The magnetization curve of the spin-(1, 1, ½, 1) Heisenberg chain of corner-sharing pentagons

Each cell n ∈ ℤ has spins aₙ, bₙ, cₙ and dₙ of lengths 1, 1, ½ and 1 (ħ = 1), and

H = H₀ − h Sᶻ_total, with H₀ = Σₙ [aₙ·bₙ + bₙ·dₙ + dₙ·aₙ₊₁ + 1.5 (aₙ·cₙ + cₙ·aₙ₊₁)].

Bound M, the ground state's Sᶻ per cell, for h ≥ 0.

Bounds on energies, M and h are rounded outwards (lower ones down, upper ones up). Widths come from the printed bounds.

Let e(h) be the ground-state energy per cell. At h = 3, the translates of

K = a₁·b₁ + b₁·d₁ + d₁·a₂ + 1.5 a₁·c₁ + 1.5 c₁·a₂ − 1.5 aᶻ₁ − 1.5 aᶻ₂ − 3 bᶻ₁ − 3 cᶻ₁ − 3 dᶻ₁

add up to H. The lowest sectors of K begin at −8.361 for total Sᶻ = ½ (35 states), −8.4841 for 3/2 (26), −8.329 for 5/2 (14) and −7.779 for 7/2 (5). So e(3) ≥ −8.485.

Below, L ≤ e comes in the same way from clusters of up to seven spins, with the best added operator that cancels between translates. These are separate certificates, which are not printed, and L(3) = −8.342 improves on the bound from K. A matrix-product state with ⟨H₀⟩ ≤ ε and magnetization m (both rounded safely) gives e ≤ U = ε − hm, rounded up. Reversing all spins shows that M ≥ 0 for h > 0. A ground state at h is a trial state at h′, so (h′ − h)M ≤ U(h) − L(h′), and the best h′ on each side gives the last column. A cluster certificate proves M = 3.5 for h > 5.638.

h | ε | m | U | L | proved M
0 | −5.2037 | 0.0531 | −5.2037 | −5.42 | within ±0.54
0.5 | −5.1355 | 0.5 | −5.3855 | −5.493 | 0 to 0.71
1 | −5.1355 | 0.5 | −5.6355 | −5.737 | 0.28 to 1.08
1.5 | −4.2976 | 1.1938 | −6.0883 | −6.175 | 0.70 to 1.50
2 | −3.8074 | 1.5 | −6.8074 | −6.848 | 1.26 to 1.54
2.5 | −3.8074 | 1.5 | −7.5574 | −7.585 | 1.41 to 1.57
3 | −3.8074 | 1.5 | −8.3074 | −8.342 | 1.45 to 2.03
3.5 | −1.5799 | 2.1929 | −9.255 | −9.322 | 1.82 to 2.57
4 | −0.4625 | 2.5 | −10.4625 | −10.537 | 2.28 to 2.81
4.5 | 0.7179 | 2.7781 | −11.7835 | −11.864 | 2.49 to 3.04
5 | 1.6742 | 2.9794 | −13.2228 | −13.324 | 2.71 to 3.20
5.5 | 3.1089 | 3.2512 | −14.7727 | −14.82 | 2.90 to 3.46
6 | 4.5 | 3.5 | −16.5 | −16.5 | 3.5

The trial states stay at m ≈ 1/2 (1/7 of saturation) from h = 0.5 to 1, but with U − L up to 0.1075 there, M is held only loosely. The trial state at h = 0.5 has, averaged over n, ⟨aᶻₙ⟩ = −0.368, ⟨bᶻₙ⟩ = 0.270, ⟨cᶻₙ⟩ = 0.327, ⟨dᶻₙ⟩ = 0.270, ⟨aₙ·bₙ⟩ = −1.174, ⟨bₙ·dₙ⟩ = −1.188, ⟨dₙ·aₙ₊₁⟩ = −1.174, ⟨aₙ·cₙ⟩ = −0.533 and ⟨cₙ·aₙ₊₁⟩ = −0.533.

The trial energy −3.8074 − 1.5h exceeds L(1.5) by at most 0.118 and L(3) by at most 0.0346, so 1.5 − 0.118/(h − 1.5) ≤ M ≤ 1.5 + 0.0346/(3 − h) in between. For 2.25 ≤ h ≤ 2.75, this keeps M within 1.34 to 1.64, where 3/2 is 3/7 of saturation. The trial state at h = 2 has, averaged over n, ⟨aᶻₙ⟩ = −0.537, ⟨bᶻₙ⟩ = 0.817, ⟨cᶻₙ⟩ = 0.403, ⟨dᶻₙ⟩ = 0.817, ⟨aₙ·bₙ⟩ = −1.357, ⟨bₙ·dₙ⟩ = 0.524, ⟨dₙ·aₙ₊₁⟩ = −1.357, ⟨aₙ·cₙ⟩ = −0.539 and ⟨cₙ·aₙ₊₁⟩ = −0.539.

At h = 2.5, the rows 2 and 3 give (−6.848 + 7.5574)/0.5 ≤ M ≤ (−7.5574 + 8.342)/0.5. That interval depends on the cluster (a run of sites in the order a₁, b₁, c₁, d₁, a₂, …) as follows.

best of up to three clusters of each length, by the sum of both L | L(2) | L(3) | M(2.5) | width, as a part of saturation | time
a₁…a₂ | −7.163 | −8.485 | 0.78 to 1.86 | 31% | 0.2 s
a₁…b₂ | −6.965 | −8.372 | 1.18 to 1.63 | 13% | 0.9 s
first table (up to 7 spins) | −6.848 | −8.342 | 1.41 to 1.57 | 4.6% | 5 s

The rounded table can't prove an exactly flat plateau, but it limits how wide one can be. A state of magnetization M has ⟨H₀⟩ ≥ L + hM for every row of the first table. To be a ground state it must lie at or below every trial energy, which is possible only between the fields listed here for chosen values of M.

M | ⟨H₀⟩ ≥ | lowest h | highest h
1/2 | −5.237 | 0 | (−4.2976 + 5.237)/(1.1938 − 0.5) ≤ 1.36
3/2 | −3.835 | (−3.835 + 4.2976)/(1.5 − 1.1938) ≥ 1.51 | (−1.5799 + 3.835)/(2.1929 − 1.5) ≤ 3.26
5/2 | −0.537 | (−0.537 + 1.5799)/(2.5 − 2.1929) ≥ 3.39 | (0.7179 + 0.537)/(2.7781 − 2.5) ≤ 4.52